A lower bound from overlapping impurity models for a 12-site piece of the triangular lattice in the Hubbard model

The sites, with one orbital each, lie on a triangular grid:

 1
   2   3   4
 5   6   7   8   9
  10          11  12

The 19 nearest-neighbour bonds are 1–2–3–4, 5–6–7–8–9, 11–12, 2–5, 2–6, 3–6, 3–7, 4–7, 4–8, 5–10, 6–10, 8–11, 9–11 and 9–12. The Hamiltonian is H = −t Σ hᵢⱼ + U Σ nᵢ↑nᵢ↓, where hᵢⱼ = Σσ (c†ᵢσ cⱼσ + h.c.) hops along a bond. Here t = 1 and U = 2, so energies are in units of t.

We bound E₀, the lowest energy of this finite lattice model with 10 electrons, by writing H as small impurity models plus free electrons.

Bounds are rounded outwards (lower ones down, upper ones up). Gaps and their percentages come from the printed numbers.

The one-electron levels are −3.605, −2.702, −1.751, −0.815, −0.112, 0.586, 0.623, 1 (twice), 1.735, 1.857 and 2.184, so 10 free electrons close a shell below a gap of 0.698. The best determinant found, which breaks spin symmetry with |n↑ − n↓| up to 0.35, gives −13.677 and a Lanczos vector of spin 0 over 627,264 determinants gives E₀ ≤ −14.338. The difference, 0.661, serves as the correlation energy.

Let P be the spin-summed density matrix of free electrons at a temperature τ. For τ = 0.2, the best of seven tried for single sites, the chemical potential is 0.15 and the occupations, each rounded from its full value, are over 1.99 (×3), 1.98, 1.58, 0.21, 0.17, 0.03 (×2) and under 0.01 (×3). In P, site i is tied to just one other orbital, its bath fᵢ ∝ Σ Pᵢⱼcⱼ over j ≠ i. Since 2n↑n↓ = (n − 1)² + (n − 1), we take from H, for each site, the two-orbital piece (nᵢ − 1)² − vΣσ(c†ᵢσfᵢσ + h.c.) + a(nᵢ − 1) + b(Σσ f†ᵢσfᵢσ − 1), with fᵢ normalized. What remains has no interaction, and the lowest energies of all the parts add up to a lower bound, although the fᵢ overlap. A piece's lowest energy is taken over all electron numbers. Below, fᵢ is row i of 100P, rounded and without its smallest entries, for the first of the equivalent sites; v, a and b are tuned; and the slack is the piece's mean in the symmetry-averaged trial state less its bound.

sites | fᵢ ∝ | v | a | b | energy ≥ | slack
1 | 75c₂ − 27c₁₀ − 18c₇ − 17c₆ + 14c₈ − 14c₁₂ − 4c₃ + 4c₅ + 3c₉ + 3c₁₁ | 0.21 | 0.09 | −0.1 | −0.1568 | 0.081
2 | 75c₁ + 39c₃ + 31c₅ + 31c₆ − 13c₈ − 13c₁₀ − 8c₇ − 7c₄ + 6c₁₂ + 3c₉ + 3c₁₁ | 0.45 | 0.2 | −0.05 | −0.5402 | 0.072
3 | 47c₇ + 42c₆ + 39c₂ + 34c₄ − 27c₁₀ + 19c₁₂ − 17c₈ − 15c₅ − 8c₉ − 8c₁₁ − 4c₁ | 0.36 | 0.6 | 0.24 | −0.4017 | 0.092
4 | 56c₇ + 51c₈ + 34c₃ − 21c₁₂ − 14c₅ − 9c₁₀ − 7c₂ − 4c₉ − 4c₁₁ | 0.43 | 0.17 | −0.46 | −0.5665 | 0.054
5 | 68c₁₀ + 47c₆ + 31c₂ − 15c₃ − 14c₄ − 9c₇ − 9c₁₂ + 7c₈ + 4c₁ + 4c₉ + 4c₁₁ | 0.42 | 0.33 | −0.26 | −0.5380 | 0.061
6 | 47c₅ + 47c₁₀ + 42c₃ + 31c₂ + 30c₇ − 17c₁ − 12c₈ + 10c₁₂ | 0.43 | 0.41 | −0.28 | −0.5790 | 0.085
7 | 56c₄ + 47c₃ + 39c₈ + 30c₆ − 18c₁ − 12c₁₂ − 9c₅ − 8c₂ − 3c₉ − 3c₁₁ | 0.52 | 0.1 | −0.6 | −0.7465 | 0.064
8 | 51c₄ + 39c₇ + 38c₉ + 38c₁₁ − 17c₃ − 15c₁₂ + 14c₁ − 13c₂ − 12c₆ + 9c₁₀ + 7c₅ | 0.37 | 0.4 | 0.26 | −0.3973 | 0.100
9, 11 | 62c₁₁ + 54c₁₂ + 38c₈ − 8c₃ − 4c₄ + 4c₅ + 3c₁ + 3c₂ − 3c₇ | 0.62 | 0.4 | −0.42 | −0.9547 | 0.039
10 | 68c₅ + 47c₆ − 27c₁ − 27c₃ − 13c₂ − 9c₄ + 9c₈ − 8c₁₂ | 0.34 | 0.14 | −0.28 | −0.3720 | 0.063
12 | 54c₉ + 54c₁₁ − 21c₄ + 19c₃ − 15c₈ − 14c₁ − 12c₇ + 10c₆ − 9c₅ − 8c₁₀ + 6c₂ | 0.19 | 0.34 | 0.05 | −0.1360 | 0.124

The 12 pieces add up to at least −6.3434. H's one-body matrix less theirs has eigenvalues e = −2.464, −1.371, −0.258, −0.049, −0.047, −0.046, −0.044, −0.042, 0.139, 0.733, 0.951 and 1.236, and the remainder is Σ e(n − 1) over those orbitals, plus (U/2)(10 − 12) = −2. With 10 electrons Σ e(n − 1) is at least −7.116, so E₀ ≥ −2 − 7.116 − 6.3434 = −15.4594. The 12 pieces' slacks add up to 0.874, which is 78% of the 1.1214 between this and the upper bound. The pieces take so much hopping that the gap at the Fermi level shrinks from 0.698 to almost nothing in the remainder.

With P unrounded, τ sets how far the baths reach. A piece can also be a bond with its baths (orthogonalized to it and each other), any one-body terms and tuned shares of U. Each bound is found and verified in about 0.2 s for sites and 1.8 s for bonds, and gaps are shares of the correlation energy.

τ | neighbours' share of Σ Pᵢⱼ², i ≠ j | E₀ ≥ from 12 sites | gap | E₀ ≥ from 19 bonds | gap
0.1 | 84% | −15.508 | 177% | −14.793 | 69%
0.2 | 88% | −15.429 | 165% | −14.823 | 73%
0.3 | 91% | −15.444 | 167% | −14.848 | 77%
0.5 | 95% | −15.434 | 166% | −14.830 | 74%
0.7 | 97% | −15.493 | 175% | −14.824 | 74%
1 | 99% | −15.581 | 188% | −14.835 | 75%
2 | 99.9% | −15.771 | 217% | −14.907 | 86%

Without baths, the bounds and gaps are −17.945 (546%) for sites, −16.879 (384%) for bonds and −16.042 (258%) for triples. At best, −14.793 ≤ E₀ ≤ −14.338. At other U, the best of those temperatures give:

U | best determinant | E₀ ≤ | τ | E₀ ≥ from sites | gap | τ | E₀ ≥ from bonds | gap
0.5 | −16.8880 | −16.9295 | 0.1 | −17.0224 | 224% | 0.1 | −16.9636 | 82%
1 | −15.812 | −15.978 | 0.1 | −16.327 | 210% | 0.1 | −16.104 | 76%
4 | −10.421 | −11.978 | 0.7 | −14.274 | 147% | 1 | −13.036 | 68%
8 | −7.255 | −9.544 | 1 | −13.179 | 159% | 2 | −11.186 | 72%